Exactly solvable pieces for the mixed-spin (1/2, 1) Heisenberg model on a bond-depleted body-centred cubic lattice, J = (1, 1, 1, 1)

Spins 1/2 (A sites) and 1 (B sites) sit on an infinite body-centred cubic lattice with 1/4 of its bonds removed. Its 3D cell has four sites (A1, A2, B1, B2), and A2(0,1,0) is A2 shifted by (0,1,0) cells. Each cell's twelve bonds form four symmetry classes:
class 1, J₁ = 1: A1–A2, A1–A2(0,1,0) (making chains)
class 2, J₂ = 1: B1–B2, B1–B2(1,0,0), B1–B2(0,1,0), B1–B2(1,1,0) (making sheets)
class 3, J₃ = 1: A1–A2(−1,0,0), A1–A2(−1,1,0) (making chains)
class 4, J₄ = 1: A1–B1, A1–B2(0,1,1), A2–B1(−1,0,1), A2–B2 (making chains)
H = Σ J Sᵢ·Sⱼ counts each bond once, with ħ = 1. Bound the ground-state energy per site, e.

Decimal bounds are rounded outwards (lower ones down, upper ones up). Gaps and percentages come from the printed numbers.

Let cₖ be the mean of ⟨S·S⟩ over class k. The classes have 1/2, 1, 1/2 and 1 bonds per site, so e = (1/2)c₁ + c₂ + (1/2)c₃ + c₄. An operator inequality on a small piece, averaged over its symmetry copies, constrains c₁, c₂, c₃ and c₄ in any state. Minimizing e under such constraints gives a lower bound. A piece's sites are numbered as listed, and a sum of spins shares its letter with its quantum number.

Single bonds allow −3/4 ≤ c₁, c₃ ≤ 1/4 for spins 1/2 and 1/2, −2 ≤ c₂ ≤ 1 for spins 1 and 1 and −1 ≤ c₄ ≤ 1/2 for spins 1/2 and 1, so e ≥ −15/4, with the optimum c = (−3/4, −2, −3/4, −1).

Stars.
(a) On the six-arm star {A1, A2, A2(−1,0,0), A2(0,1,0), A2(−1,1,0), B1, B2(0,1,1)}, K = S₂+…+S₇ and T = S₁+K give S₁·K = (1/2)T(T+1) − (1/2)K(K+1) − 3/8, with minimum −5/2 at (K, T) = (4, 7/2) (next −2 at (3, 5/2), then −3/2 at (2, 3/2)). Its bonds 1–2, 1–4 (class 1), 1–3, 1–5 (class 3) and 1–6, 1–7 (class 4) give 2c₁ + 2c₃ + 2c₄ ≥ −5/2, which the last optimum's −5 violates.
(b) On the six-arm star {B1, A1, A2(1,0,−1), B2, B2(1,0,0), B2(0,1,0), B2(1,1,0)}, K = S₂+…+S₇ and T = S₁+K give S₁·K = (1/2)T(T+1) − (1/2)K(K+1) − 1, with minimum −6 at (K, T) = (5, 4) (next −5 at (4, 3), then −4 at (3, 2)). Its bonds 1–4, 1–5, 1–6, 1–7 (class 2) and 1–2, 1–3 (class 4) give 4c₂ + 2c₄ ≥ −6, which the last optimum's −10 violates.
By (a) and (b), e = (1/4)(2c₁ + 2c₃ + 2c₄) + (1/4)(4c₂ + 2c₄) ≥ −5/8 − 3/2 = −17/8, now at c = (−1/4, −5/4, −1/2, −1/2).

Complete multipartite pieces.
(c) On the square {A1, B2, A2, B1} (opposite corners first), K = S₁+S₂, L = S₃+S₄ and T = K+L give K·L = (1/2)T(T+1) − (1/2)L(L+1) − (1/2)K(K+1), with minimum −15/4 at (K, L, T) = (3/2, 3/2, 0) (next −11/4 at (3/2, 3/2, 1)). Its bonds 1–3 (class 1), 2–4 (class 2) and 1–4, 2–3 (class 4) give c₁ + c₂ + 2c₄ ≥ −15/4, which the last optimum's −5/2 satisfies.
They gain nothing, as c = (−1/4, −5/4, −1/2, −1/2) still satisfies all 3 inequalities kept for these pieces. The others are 2c₁ + 2c₃ ≥ −2, from equal weights on the square {A1, A1(1,0,0), A2, A2(0,1,0)} (opposite corners first); and 4c₂ ≥ −6, from equal weights on the square {B1, B1(1,0,0), B2(1,0,0), B2(1,1,0)} (opposite corners first).

Trial states give upper bounds.
Put A2 and B1 down and A1 and B2 up, reversing with each step along the third axis. Then 2 of 2, 4 of 4, 2 of 2 and 4 of 4 bonds are antiparallel, so c = (−1/4, −1, −1/4, −1/2) and e ≤ −7/4 = −1.75.
On each antiparallel bond, with i up and j down, now apply exp(−2iθ SˣᵢSʸⱼ), and write s = sin θ, u = cos θ. These gates commute, and a partner of spin S shortens a site's mean spin by u^(2S). Summing 2S over a site's partners gives m = 8 (A1, A2) and 10 (B1, B2). With g = uᵐ⁻¹, a gated bond's ⟨S·S⟩ is multiplied by gᵢgⱼ + s(gᵢ + gⱼ):
  c₁ = −(1/4)u¹⁴ − (1/2)su⁷
  c₂ = −u¹⁸ − 2su⁹
  c₃ = −(1/4)u¹⁴ − (1/2)su⁷
  c₄ = −(1/2)u¹⁶ − (1/2)su⁷ − (1/2)su⁹
At s = 0.11, c ≈ (−0.28228, −1.10450, −0.28228, −0.55837) and e ≤ −1.9451.

Each row keeps the pieces above it, except in the last column. Gaps run from the exact fractions above to the −1.9451 of the gated state, relative to its magnitude.
pieces added | inequalities kept for these pieces (the strongest for each left side) | e ≥ | gap | e ≥ from these and single bonds
single bonds | 8 | −3.7500 | 93% | −3.7500
stars | 21 | −2.1250 | 9.2% | −2.1250
complete multipartite pieces | 3 | −2.1250 | 9.2% | −3.0000
The last column also rests on:
  for complete multipartite pieces, e = (1/2)c₃ + (1/2)(c₁ + c₂ + 2c₄) + (1/8)(4c₂) ≥ −3/8 − 15/8 − 3/4 = −3
Of the inequalities kept in all rows together, 19 aren't printed above, as no bound in the table needs them.

So −2.1250 ≤ e ≤ −1.9451. The gated state leaves slack 0.2541 in (a) and 0.4653 in (b). Multiplied by 1/4 and 1/4, that is 35% and 65% of the gap of 0.1799. With e ≤ −1.9451, single bonds and the lettered inequalities force −1.750 ≤ c₂ ≤ −0.820.

Varying J₄ alone also uses:
  2c₄ ≥ −3/2, from equal weights on the two-arm star {A1, B1, B2(0,1,1)}
  2c₁ + 2c₃ ≥ −3/2, from equal weights on the four-arm star {A1, A2, A2(−1,0,0), A2(0,1,0), A2(−1,1,0)}
  4c₂ ≥ −5, from equal weights on the four-arm star {B1, B2, B2(1,0,0), B2(0,1,0), B2(1,1,0)}
The bound is then a broken line:
J₄ | optimal c | e ≥
0 to 1 | (−1/4, −5/4, −1/2, −1/2) | −13/8 − (1/2)J₄
1 to 2 | (−1/4, −9/8, −1/4, −3/4) | −11/8 − (3/4)J₄